A sum of squares for the XY model in a field on an open ladder of three rungs

Each site has a spin ½ with Pauli matrices X, Y, Z, and a string is a product of these. Enclose the lowest eigenvalue E₀ of
  (a) H = −3X₁X₂ − 3X₁X₃ − 3X₂X₄ + 3X₃X₄ − 3X₃X₅ − 3X₄X₆ − 3X₅X₆ − Y₁Y₂ − Y₁Y₃ − Y₂Y₄ + 2Y₃Y₄ − Y₃Y₅ − Y₄Y₆ − Y₅Y₆ − Z₁ − Z₂ − 4Z₃ − 4Z₄ − Z₅ − Z₆
  (b) H = X₁X₂ + 3X₁X₃ + 3X₂X₄ − X₃X₄ + 3X₃X₅ + 3X₄X₆ + X₅X₆ + Y₁Y₂ + 3Y₁Y₃ + 3Y₂Y₄ + 2Y₃Y₄ + 3Y₃Y₅ + 3Y₄Y₆ + Y₅Y₆ − 2X₁ − 2X₂ − 2X₃ − 2X₄ − 2X₅ − 2X₆

Bounds are rounded outwards (lower ones down, upper ones up). Unless stated otherwise, percentages come from the rounded numbers as printed.

(a) Giving each term its own lowest eigenvalue, E₀ ≥ −41. The aim is to write the energy as a constant plus squares A†A, whose means cannot be negative. H is unchanged by the site permutations (1 5)(2 6) and (1 2)(3 4)(5 6). Average the ground state over the group that these generate, and write ≃ between operators that then have equal means. Then H ≃ −6X₁X₂ − 12X₁X₃ + 3X₃X₄ − 2Y₁Y₂ − 4Y₁Y₃ + 2Y₃Y₄ − 4Z₁ − 8Z₃. In A†A, two strings with real coefficients leave a cross term only if they commute, and a relative factor i reverses that. Take
  A₁ = 2 − Y₁Y₂ − 2Y₂Y₄ − 9Z₂ + 6iX₁Y₂ + 4iY₂X₄
    A₁†A₁ = 142 − 4Y₁Y₂ − 8Y₂Y₄ − 36Z₂ + 4Y₁Y₄ − 12Z₁ − 16Z₄ − 108X₁X₂ − 72X₂X₄ + 48X₁X₄ ≃ 142 − 4Y₁Y₂ − 8Y₁Y₃ − 48Z₁ + 4Y₁Y₄ − 16Z₃ − 108X₁X₂ − 72X₁X₃ + 48X₁X₄
  A₂ = 9 − 4X₁X₃ + 3X₃X₄ − 4X₃X₅ − 6Z₃ + 3iX₃Y₄ − 3iX₃Y₅
    A₂†A₂ = 176 − 72X₁X₃ + 54X₃X₄ − 72X₃X₅ − 108Z₃ − 24X₁X₄ + 32X₁X₅ − 24X₄X₅ − 18Z₄ − 24Z₅ + 36Y₃Y₄ − 36Y₃Y₅ − 18Y₄Y₅ ≃ 176 − 144X₁X₃ + 54X₃X₄ − 126Z₃ − 48X₁X₄ + 32X₁X₅ − 24Z₁ + 36Y₃Y₄ − 36Y₁Y₃ − 18Y₁Y₄
  A₃ = 2X₂ − X₆ − iY₁Z₂ − iZ₂Y₄
    A₃†A₃ = 7 − 4X₂X₆ − 4Y₁Y₂ − 4Y₂Y₄ + 2Y₁Y₄ ≃ 7 − 4X₁X₅ − 4Y₁Y₂ − 4Y₁Y₃ + 2Y₁Y₄
Let W = A₁†A₁ + A₂†A₂ + 7A₃†A₃, and compare it with the energy term by term:
operator | coefficient in W | in 18H
X₁X₂ | −108 | −108
X₁X₃ | −72 − 144 = −216 | −216
X₃X₄ | 54 | 54
Y₁Y₂ | −4 + 7·(−4) = −32 | −36
Y₁Y₃ | −8 − 36 + 7·(−4) = −72 | −72
Y₃Y₄ | 36 | 36
Z₁ | −48 − 24 = −72 | −72
Z₃ | −16 − 126 = −142 | −144
Y₁Y₄ | 4 − 18 + 7·2 = 0 | 0
X₁X₄ | 48 − 48 = 0 | 0
X₁X₅ | 32 + 7·(−4) = 4 | 0
1 | 142 + 176 + 7·7 = 367 | 0
So 18H ≃ W − 367 − 4Y₁Y₂ − 2Z₃ − 4X₁X₅. As ⟨W⟩ ≥ 0 and no string's mean exceeds 1 in size, E₀ ≥ (−367 − 4 − 2 − 4)/18 = −377/18 ≥ −20.9445.

For an upper bound, take these blocks side by side (unnormalized, with Z = 1 on ↑):
  3|↑↑⟩ − 3|↑↓⟩ − 3|↓↑⟩ + 2|↓↓⟩ on sites 1 and 2, with ⟨X₁⟩ = ⟨X₂⟩ = −30/31, ⟨Y₁⟩ = ⟨Y₂⟩ = 0, ⟨Z₁⟩ = ⟨Z₂⟩ = 5/31, ⟨X₁X₂⟩ = 30/31, ⟨Y₁Y₂⟩ = 6/31
  5|↑↑⟩ − 2|↑↓⟩ − 2|↓↑⟩ + |↓↓⟩ on sites 3 and 4, with ⟨X₃⟩ = ⟨X₄⟩ = −12/17, ⟨Y₃⟩ = ⟨Y₄⟩ = 0, ⟨Z₃⟩ = ⟨Z₄⟩ = 12/17, ⟨X₃X₄⟩ = 9/17, ⟨Y₃Y₄⟩ = −1/17
  3|↑↑⟩ − 3|↑↓⟩ − 3|↓↑⟩ + 2|↓↓⟩ on sites 5 and 6, with ⟨X₅⟩ = ⟨X₆⟩ = −30/31, ⟨Y₅⟩ = ⟨Y₆⟩ = 0, ⟨Z₅⟩ = ⟨Z₆⟩ = 5/31, ⟨X₅X₆⟩ = 30/31, ⟨Y₅Y₆⟩ = 6/31
A term's mean is the product of its parts' means in the blocks. This gives ⟨H⟩ = −3·(30/31) − 3·(−30/31)·(−12/17) − 3·(−30/31)·(−12/17) + 3·(9/17) − 3·(−12/17)·(−30/31) − 3·(−12/17)·(−30/31) − 3·(30/31) − 6/31 + 2·(−1/17) − 6/31 − 5/31 − 5/31 − 4·(12/17) − 4·(12/17) − 5/31 − 5/31 ≤ −19.2125.

Hence −20.9445 ≤ E₀ ≤ −19.2125, a gap of 9.0% of the trial energy's depth below the spectrum's mean (at 0). Numerically (uncertified) E₀ ≈ −19.6637, so the lower bound has 74% of the slack. Of the unrounded lower bound's slack in the ground state, in shares rounded to add up, the squares in turn hold 14%, 27%, 44%, and the leftover terms 15%.

(b) Term by term, E₀ ≥ −43. Average as before. Then H ≃ 2X₁X₂ + 12X₁X₃ − X₃X₄ + 2Y₁Y₂ + 12Y₁Y₃ + 2Y₃Y₄ − 8X₁ − 4X₃. Take
  A₁ = 15 + 10X₁X₃ − X₃X₄ + 2Y₃Y₄ + 10Y₃Y₅ − 3X₃ − iY₁Z₂ + 2iZ₅Y₆
    A₁†A₁ = 444 + 300X₁X₃ − 30X₃X₄ + 60Y₃Y₄ + 300Y₃Y₅ − 90X₃ − 20X₁X₄ − 60X₁ + 20Z₁Z₂X₃ + 4Z₃Z₄ + 6X₄ + 40Y₄Y₅ − 40Y₃X₅Y₆ − 4Y₁Z₂Z₅Y₆ ≃ 444 + 300X₁X₃ − 30X₃X₄ + 60Y₃Y₄ + 300Y₁Y₃ − 84X₃ − 20X₁X₄ − 60X₁ + 20Z₁Z₂X₃ + 4Z₃Z₄ + 40Y₁Y₄ − 40X₁Y₂Y₃ − 4Z₁Y₂Y₅Z₆
  A₂ = 7 + X₅X₆ + 5Y₅Y₆ − 2X₃ − 5X₅ − 5X₆ − 4iY₄Z₆ + iY₅Z₆ − 2iX₄Y₅Z₆
    A₂†A₂ = 150 + 64X₅X₆ + 60Y₅Y₆ − 28X₃ − 80X₅ − 90X₆ − 4X₃X₅X₆ − 8Y₄X₅Y₆ − 20X₃Y₅Y₆ + 40Y₄Y₅X₆ + 20X₄X₆ + 20X₃X₅ + 20X₃X₆ − 20X₄Z₅Z₆ + 40Y₄Y₆ + 20X₄Y₅Y₆ − 8Y₄Y₅ − 4X₄ ≃ 150 + 64X₁X₂ + 60Y₁Y₂ − 32X₃ − 170X₁ − 4X₁X₂X₃ − 8Y₁X₂Y₃ + 40X₁Y₂Y₃ + 40X₁X₃ + 20X₁X₄ − 20Z₁Z₂X₃ + 40Y₁Y₃ − 8Y₁Y₄
  A₃ = 4Y₃Y₅ − 4Y₅Y₆ + X₆ − 2iX₁Z₃Y₅
    A₃†A₃ = 37 − 32Y₃Y₆ + 8Y₃Y₅X₆ + 16X₁X₃ ≃ 37 − 32Y₁Y₄ + 8Y₁X₂Y₃ + 16X₁X₃
Let W = A₁†A₁ + A₂†A₂ + A₃†A₃:
operator | in W | in 30H
X₁X₂ | 64 | 60
X₁X₃ | 300 + 40 + 16 = 356 | 360
X₃X₄ | −30 | −30
Y₁Y₂ | 60 | 60
Y₁Y₃ | 300 + 40 = 340 | 360
Y₃Y₄ | 60 | 60
X₁ | −60 − 170 = −230 | −240
X₃ | −84 − 32 = −116 | −120
X₁X₄ | −20 + 20 = 0 | 0
Z₁Z₂X₃ | 20 − 20 = 0 | 0
Z₃Z₄ | 4 | 0
Y₁Y₄ | 40 − 8 − 32 = 0 | 0
X₁Y₂Y₃ | −40 + 40 = 0 | 0
Z₁Y₂Y₅Z₆ | −4 | 0
X₁X₂X₃ | −4 | 0
Y₁X₂Y₃ | −8 + 8 = 0 | 0
1 | 444 + 150 + 37 = 631 | 0
So 30H ≃ W − 631 − 4X₁X₂ + 4X₁X₃ + 20Y₁Y₃ − 10X₁ − 4X₃ − 4Z₃Z₄ + 4Z₁Y₂Y₅Z₆ + 4X₁X₂X₃. Thus E₀ ≥ (−631 − 4 − 4 − 20 − 10 − 4 − 4 − 4 − 4)/30 = −137/6 ≥ −22.8334.

For an upper bound, take these blocks side by side:
  2|↑↑↓⟩ − 3|↑↓↑⟩ − 2|↑↓↓⟩ + 2|↓↑↑⟩ + 3|↓↑↓⟩ − 2|↓↓↑⟩ on sites 1, 3 and 5, with ⟨X₁⟩ = ⟨X₅⟩ = 12/17, ⟨Y₁⟩ = ⟨Y₃⟩ = ⟨Y₅⟩ = 0, ⟨X₃⟩ = −8/17, ⟨X₁X₃⟩ = ⟨Y₁Y₃⟩ = ⟨X₃X₅⟩ = ⟨Y₃Y₅⟩ = −12/17
  2|↑↑↓⟩ − 3|↑↓↑⟩ − 2|↑↓↓⟩ + 2|↓↑↑⟩ + 3|↓↑↓⟩ − 2|↓↓↑⟩ on sites 2, 4 and 6, with ⟨X₂⟩ = ⟨X₆⟩ = 12/17, ⟨Y₂⟩ = ⟨Y₄⟩ = ⟨Y₆⟩ = 0, ⟨X₄⟩ = −8/17, ⟨X₂X₄⟩ = ⟨Y₂Y₄⟩ = ⟨X₄X₆⟩ = ⟨Y₄Y₆⟩ = −12/17
This gives ⟨H⟩ = (12/17)·(12/17) + 3·(−12/17) + 3·(−12/17) − (−8/17)·(−8/17) + 3·(−12/17) + 3·(−12/17) + (12/17)·(12/17) + 3·(−12/17) + 3·(−12/17) + 3·(−12/17) + 3·(−12/17) − 2·(12/17) − 2·(12/17) − 2·(−8/17) − 2·(−8/17) − 2·(12/17) − 2·(12/17) = −5760/289 ≤ −19.9307.

Hence −22.8334 ≤ E₀ ≤ −19.9307, a gap of 15% of the trial energy's depth below the spectrum's mean (at 0). Numerically E₀ ≈ −21.0012, so the lower bound has 63% of the slack. The squares hold 18%, 15%, 16%, and the leftover terms 51%.